Rydberg blockade on a 14-site patch of the kagome lattice, at detuning Δ = 6

14 atoms sit on a triangular grid of spacing 1 (dots are empty):
 .   .   .   1   .
   .   .   2   .
 .   3   4   .   .
   .   5   .   6
 7   8   9  10  11
   .   .  12   .
 .   .  13  14   .
A radius of 1.3 blockades 18 pairs: 1–2, 2–4, 3–4, 3–5, 4–5, 5–8, 5–9, 6–10, 6–11, 7–8, 8–9, 9–10, 9–12, 10–11, 10–12, 12–13, 12–14, 13–14. No such pair may be doubly excited. In units of half the Rabi frequency, H = −Σ σˣᵢ − Δk on the allowed configurations, where k counts excited atoms and Δ = 6. Bound the lowest energy E₀.

Bounds, including those on Hψ/ψ, ⟨k⟩ and the cliques' levels, are rounded outwards (lower ones down, upper ones up). Widths come from the printed bounds.

Keeping the blockade only inside the cliques {1,2}, {3,4,5}, {6,10,11}, {7,8}, {9}, {12,13,14} enlarges the space, which can only lower the energy. Each clique is then a superatom whose drive grows as √size, with lowest level −(6 + √(36 + 4×3))/2 > −6.465, −(6 + √(36 + 4×2))/2 > −6.317 and −(6 + √(36 + 4×1))/2 > −6.163, so E₀ ≥ −3×6.465 − 2×6.317 − 6.163 = −38.192.

Off-diagonal elements are ≤ 0, so E₀ ≥ min Hψ/ψ for any ψ > 0 (Barta). The N(k) configurations with k excitations leave at most F(k) atoms free to be excited. Take ψ = 2.5ᵏ. Then Hψ/ψ (last column) is lowest for an excited set that leaves the most free:
k | N | such a set | its free atoms | F | −k/2.5 − 6k − 2.5F ≥
0 | 1 | {} | {1…14} | 14 | −35
1 | 14 | {1} | {3…14} | 12 | −36.4
2 | 73 | {1,7} | {3,4,5,6,9…14} | 10 | −37.8
3 | 179 | {1,3,7} | {6,9…14} | 7 | −36.7
4 | 211 | {1,3,6,7} | {9,12,13,14} | 4 | −35.6
5 | 104 | {1,3,6,7,9} | {13,14} | 2 | −37
6 | 12 | {1,3,6,7,9,13} | {} | 0 | −38.4
So this ψ gives E₀ ≥ −38.40. From above, ψ = 8.1ᵏ weights the rows by N×65.61ᵏ, mostly k = 5 (11.6%) and k = 6 (88.0%). The unrounded weights give ⟨k⟩ ≥ 5.876, so E₀ ≤ −(6 + 2/8.1)⟨k⟩ ≤ −36.70.

Now let ψ be any function of k. Barta gives E₀ ≥ −37.91 if every ratio r(k) = ψ(k+1)/ψ(k) has F(k)r(k) ≤ 37.91 − 6k − k/r(k−1). Rounding each down:
  r(0) = 37.91/14 → 2.707
  r(1) = (37.91 − 6 − 1/2.707)/12 → 2.628
  r(2) = (37.91 − 12 − 2/2.628)/10 → 2.514
  r(3) = (37.91 − 18 − 3/2.514)/7 → 2.673
  r(4) = (37.91 − 24 − 4/2.673)/4 → 3.103
  r(5) = (37.91 − 30 − 5/3.103)/2 → 3.149
and finally 37.91 − 36 − 6/3.149 ≈ 0.0046 ≥ 0. This is a tridiagonal eigenproblem with squared off-diagonals (k+1)F(k) = 14, 24, 30, 28, 20, 12. Rayleigh's upper bound replaces F(k) by its mean (k+1)N(k+1)/N(k), giving 14, 2²×73/14 ≈ 20.9, 3²×179/73 ≈ 22.1, 4²×211/179 ≈ 18.9, 5²×104/211 ≈ 12.3, 6²×12/104 ≈ 4.15.

Or each excited atom brings its own factor:
atoms | neighbours | factor | true occupation ≈
1 | 1: {2} | 3.16 | 0.72
7 | 7: {8} | 5.86 | 0.97
2 | 2: {1,4} | 3.16 | 0.24
3 | 3: {4,5} | 3.16 | 0.72
6, 11, 13, 14 | 6: {10,11} | 3.16 | 0.48
4 | 4: {2,3,5} | 3.16 | 0.24
8 | 8: {5,7,9} | 0.31 | <0.0001
5 | 5: {3,4,8,9} | 0.3 | <0.0001
9 | 9: {5,8,10,12} | 5.31 | 0.97
10, 12 | 10: {6,9,11,12} | 0.29 | <0.0001
Of the 594 configurations, none is worse than the first of these three:
  {7} excited, {1…6,9…14} free: −6 − 1/5.86 − 8×3.16 − 0.3 − 5.31 − 2×0.29 ≥ −37.641
  none excited, all free: −8×3.16 − 0.3 − 5.86 − 0.31 − 5.31 − 2×0.29 ≥ −37.640
  {7,9} excited, {1,2,3,4,6,11,13,14} free: −12 − 1/5.86 − 1/5.31 − 8×3.16 ≥ −37.639
So E₀ ≥ −37.641, against −38.40 with one factor.

Barta's and Rayleigh's bounds, each optimized separately, with parameters counted after symmetry and widths relative to the 1.5029 that driving provably gains below −36:
  ψ(k), from the two tridiagonal eigenvalues (6 parameters): [−37.9064, −36.7318], 78%
  a factor per excited atom (10 parameters): [−37.6254, −37.4857], 9.3%
  × a function of k (15 parameters): [−37.5980, −37.4857], 7.5%
  × a factor per free atom (21 parameters, 0.2 s): [−37.5076, −37.5024], 0.35%
  × pair factors at distance 2 in the blockade graph (28 parameters, 0.2 s): [−37.5074, −37.5024], 0.33%
  eigenvector (all 594 configurations): [−37.5030, −37.5029]

Eigenvectors also give E₀ ≥ −36.0629 at Δ = 5.75 and −38.9475 at 6.25. By concavity in Δ, the ground state's ⟨k⟩ lies between 4(37.5029 − 36.0629) = 5.76 and 4(38.9475 − 37.5029) = 5.7784. So a measurement finds one of the 12 maximum independent sets with probability ≥ ⟨k⟩ − 5 ≥ 0.76 (numerically 0.79).